The best shape of cluster for the Hubbard model on the kagome lattice at n = 1/2

Spin-½ electrons move on an infinite two-dimensional lattice with sites A, B and C in each cell. Each cell's bonds, with the far end's cell offset in brackets, are A–B, A–C, B–C, B–A(1,0), C–A(0,1), B–C(1,−1). Each site has four bonds.

  H = −Σ_bonds t T_ij + Σ_sites U d_i,

with T_ij = Σ_σ (c†_iσ c_jσ + h.c.), n_i = n_i↑ + n_i↓ and d_i = n_i↑ n_i↓. Here t = 1 and U = 6. There are n = 1/2 electrons per site, or 3/2 per cell, and e is the ground-state energy per site.

Which of these clusters of five sites gives the highest lower bound on e? Sites are named by position, so B10 is site B of cell (1,0).
  (a) B00 C00 A01 B01 A10
  (b) A00 B00 C00 A01 B01
  (c) A00 B00 C00 A01 A10
  (d) A01 B01 C01 C10 A11

Bounds are rounded outwards (lower ones down, upper ones up). Gaps come from the printed numbers.

Averaging a ground state over the lattice's symmetries keeps its energy and gives equivalent terms equal means. All sites are equivalent. So if a cluster operator h has the same total coefficient, for each type of term, as one cell of H − μ Σ n_i, then 3e − 1.5μ = ⟨h⟩, which is at least the lowest level λ of h over all sectors of particle number and Sᶻ. Each bound has its own best μ, and a cluster's means refer to a mixture of the lowest states of h with the right density. A cell has six bonds, so with the sites numbered as listed, equal weights are:
cluster | bonds | shape | weight of a bond | of a site
(a) | 12 15 23 34 | path | 3/2 | 3/5
(b) | 12 13 23 34 45 | triangle, two dangling sites | 6/5 | 3/5
(c) | 12 13 23 25 34 | triangle, two dangling sites | 6/5 | 3/5
(d) | 12 13 23 24 25 45 | two triangles | 1 | 3/5

Upper bounds come from trial states. Uncorrelated sites, filled at random so as to minimize just the on-site terms, have energy 0. A Hartree–Fock state (local spins up to 0.11, a net spin of 0.03 per site) gives e ≤ −1.0604. Separate strips holding 8/9 of the bonds, in matrix-product states of bond dimension 120, give e ≤ −1.1074. A gap is the distance from a lower bound to −1.1074, relative to the energy 1.1074 gained over the uncorrelated sites.

Each bound is at its best μ. N lists the particle numbers in one optimal mixture, with uncertified probabilities.
cluster | equal weights | optimized weights | gap | N | seconds
(a) | −1.7113 | −1.6475 | 49% | 2 (0.50), 3 (0.50) | 0.1
(b) | −1.7023 | −1.5939 | 44% | 2 (0.50), 3 (0.50) | 0.2
(c) | −1.6835 | −1.5672 | 42% | 2 (0.50), 3 (0.50) | 0.1
(d) | −1.6108 | −1.4952 | 35% | 2 (0.70), 3 (0.10), 4 (0.20) | <0.1

Cluster (d) is best either way. Here a cluster with more bonds always gives the better optimized bound. Reweighting helps (c) most, by 0.1163.

The weights of (a), at μ = −1.71, round to
  h = −3.82(T_12 + T_23)/2 − 2.18(T_15 + T_34)/2 + 9.36(d_1 + d_3)/2 + 6.26 d_2 + 2.38(d_4 + d_5)/2 + 2.64(n_1 + n_3)/2 + 1.73 n_2 + 0.76(n_4 + n_5)/2.
With 0, 1, 2, … electrons the lowest levels are about 0.00, −1.54, −2.378, −2.377, −2.01, −0.54, 1.40, 4.81, 10.30, 18.34, 28.26. The proved minimum gives e ≥ [−2.3777 − 1.71 × 1.5]/3 ≥ −1.6476. A separate certificate, not shown, has less rounded coefficients, and its own minimum over all particle numbers gives −1.6475.

The weights of (c), at μ = −0.92, round to
  h = −1.08(T_12 + T_13)/2 − 2.02 T_23 − 2.9(T_25 + T_34)/2 + 1.33 d_1 + 13.67(d_2 + d_3)/2 + 3(d_4 + d_5)/2 − 0.31 n_1 + 2.46(n_2 + n_3)/2 + 0.61(n_4 + n_5)/2.
The levels are about 0.00, −2.03, −3.321, −3.326, −3.19, −2.43, −1.38, 1.49, 4.88, 13.19, 23.52. The proved minimum gives e ≥ [−3.3261 − 0.92 × 1.5]/3 = −1.5687. A separate certificate with less rounded coefficients gives −1.5672.

For (d), at μ = −0.31, h is the sum over rows of the coefficient times the average of the operators.
operators | equal share | mean at equal shares (uncertified) | optimized coefficient, rounded
T_ij, total −6:
  T_12, T_23, T_24, T_25 | 2/3 | 0.90 | −5.93
  T_13, T_45 | 1/3 | 0.89 | −0.07
d_i, total 18:
  d_1, d_3, d_4, d_5 | 4/5 | 0.02 | 7.43
  d_2 | 1/5 | 0.07 | 10.57
n_i, total 0.93:
  n_1, n_3, n_4, n_5 | 4/5 | 0.46 | −0.74
  n_2 | 1/5 | 0.66 | 1.67
The levels are about 0.00, −2.39, −4.020, −4.021, −4.021, −3.53, −2.02, −0.42, 1.18, 6.85, 19.86. The proved minimum gives e ≥ [−4.0214 − 0.31 × 1.5]/3 ≥ −1.4955. A separate certificate with less rounded coefficients gives −1.4952. Equal weights let ⟨n_2⟩ exceed ⟨n_1⟩ by 0.20, and the optimum brings both to about 0.50.

The gap 0.3878 of (d) splits among the terms of H by the difference of their uncertified means:
term | coefficient per site | mean in the bound | in the best trial state | part of the gap
T_ij | −2 | 0.82099 | 0.61739 | 0.4072
d_i | 6 | 0.02448 | 0.02123 | −0.0195
These approximate parts add up to 0.3877.

Two shapes can share H, each adding its own λ. Pairing (d) with (a), (b) or (c) gains nothing at this precision.

Result: −1.4952 ≤ e ≤ −1.1074, a gap of 35%. The lower bound comes from the separate certificate for cluster (d). The best mean-field energy found, −1.0604, is too high by 0.0470 to 0.4348.

With U set to zero, the optimized bounds become (a) −1.8873, (b) −1.8330, (c) −1.8029 and (d) −1.7321, so the lead is unchanged.